A sum of squares for the Majorana–Hubbard model on an infinite decorated chain of three sites per cell

The γᵢ are Hermitian, with γᵢγⱼ + γⱼγᵢ = 2δᵢⱼ, and both fermion parities are allowed. A string is a Hermitian product such as iγ₁γ₂, and squares to 1. H is the sum of h over all shifts of the site numbers by multiples of 3. Enclose the ground-state energy per cell, e₀, for
  (a) h = −2iγ₁γ₂ + iγ₁γ₃ + 2iγ₁γ₄ + 2iγ₂γ₅ + iγ₃γ₄ + 3γ₁γ₂γ₄γ₅
  (b) h = −iγ₁γ₂ − iγ₁γ₃ − iγ₁γ₄ − iγ₂γ₅ − iγ₃γ₄ + 2γ₁γ₂γ₄γ₅

Bounds are rounded outwards (lower ones down, upper ones up). Unless stated otherwise, percentages come from the rounded numbers as printed.

(a) Giving each term its own lowest eigenvalue, e₀ ≥ −11. The aim is to write the energy as a constant plus squares A†A, whose means cannot be negative. H is unchanged by shifts. Average the ground state over them, and write ≃ between operators that then have equal means. Take
  A₁ = 7 + 3iγ₁γ₂ − 10iγ₄γ₅ − 3γ₃γ₅ − 3γ₅γ₆
    A₁†A₁ = 176 + 42iγ₁γ₂ − 140iγ₄γ₅ + 60γ₁γ₂γ₄γ₅ + 60iγ₃γ₄ + 60iγ₄γ₆ ≃ 176 − 98iγ₁γ₂ + 60γ₁γ₂γ₄γ₅ + 60iγ₃γ₄ + 60iγ₁γ₃
  A₂ = 1 + iγ₁γ₄ + iγ₂γ₅ + γ₁γ₂γ₄γ₅
    A₂² = 4 + 4iγ₁γ₄ + 4iγ₂γ₅ + 4γ₁γ₂γ₄γ₅
Let W = A₁†A₁ + 30A₂², and compare it with the energy term by term:
operator | coefficient in W | in 60h
iγ₁γ₂ | −98 | −120
iγ₁γ₃ | 60 | 60
iγ₁γ₄ | 30·4 = 120 | 120
iγ₂γ₅ | 30·4 = 120 | 120
iγ₃γ₄ | 60 | 60
γ₁γ₂γ₄γ₅ | 60 + 30·4 = 180 | 180
1 | 176 + 30·4 = 296 | 0
So 60h ≃ W − 296 − 22iγ₁γ₂. As ⟨W⟩ ≥ 0 and no string's mean exceeds 1 in size, e₀ ≥ (−296 − 22)/60 = −53/10 = −5.3.

For an upper bound, take the uniform mixture with iγ₁γ₂ = 1, repeated every three sites. Only products of the fixed strings have nonzero means, so ⟨iγ₁γ₃⟩ = ⟨iγ₁γ₄⟩ = ⟨iγ₂γ₅⟩ = ⟨iγ₃γ₄⟩ = 0, ⟨γ₁γ₂γ₄γ₅⟩ = −1. This gives ⟨h⟩ = −2 + 3·(−1) = −5.

Hence −5.3 ≤ e₀ ≤ −5, a gap of 6.0% of the trial energy's depth below the spectrum's mean (at 0). A ring of 18 sites gives −5.185 (uncertified). Of the unrounded lower bound's slack in that ring, in shares rounded to add up, the squares in turn hold 57%, 32%, and the leftover terms 11%.

(b) Term by term, e₀ ≥ −7. Average as before. Take
  A₁ = 6iγ₁γ₂ + 9iγ₁γ₄ + 4iγ₂γ₅ − 6iγ₄γ₅ − 2γ₁γ₃ + 6γ₁γ₅ + 3γ₃γ₅ + 2γ₁γ₆ + 3γ₅γ₆
    A₁†A₁ = 231 + 144γ₁γ₂γ₄γ₅ − 72iγ₂γ₅ − 72iγ₃γ₄ − 108iγ₄γ₅ − 72iγ₄γ₆ + 48iγ₁γ₂ − 72iγ₁γ₄ ≃ 231 + 144γ₁γ₂γ₄γ₅ − 72iγ₂γ₅ − 72iγ₃γ₄ − 60iγ₁γ₂ − 72iγ₁γ₃ − 72iγ₁γ₄
Let W = A₁†A₁:
operator | in W | in 72h
iγ₁γ₂ | −60 | −72
iγ₁γ₃ | −72 | −72
iγ₁γ₄ | −72 | −72
iγ₂γ₅ | −72 | −72
iγ₃γ₄ | −72 | −72
γ₁γ₂γ₄γ₅ | 144 | 144
1 | 231 | 0
So 72h ≃ W − 231 − 12iγ₁γ₂. Thus e₀ ≥ (−231 − 12)/72 = −27/8 = −3.375.

For an upper bound, start from the uniform mixture with iγ₁γ₂ = 1, repeated every three sites. With c = cos θ and s = sin θ, U = exp(iθG/2) has U†PU = cP + i·sPG if P anticommutes with G. Apply U, with all its repeats, in turn for
  G = iγ₃γ₅, c₁ = 40/41, s₁ = 9/41
  G = iγ₂γ₃, c₂ = 40/41, s₂ = 9/41
Only products of the fixed strings have nonzero means in the starting state, so ⟨iγ₁γ₂⟩ = c₁c₂ = 1600/1681, ⟨iγ₁γ₃⟩ = c₁s₂ = 360/1681, ⟨iγ₁γ₄⟩ = ⟨iγ₂γ₅⟩ = 0, ⟨iγ₃γ₄⟩ = s₁c₂ = 360/1681, ⟨γ₁γ₂γ₄γ₅⟩ = −c₁²c₂² = −2560000/2825761. This gives ⟨h⟩ = −1600/1681 − 360/1681 − 360/1681 + 2·(−2560000/2825761) ≤ −3.1920.

Hence −3.375 ≤ e₀ ≤ −3.1920, a gap of 5.7% of the trial energy's depth below the spectrum's mean (at 0). A ring of 18 sites gives −3.263.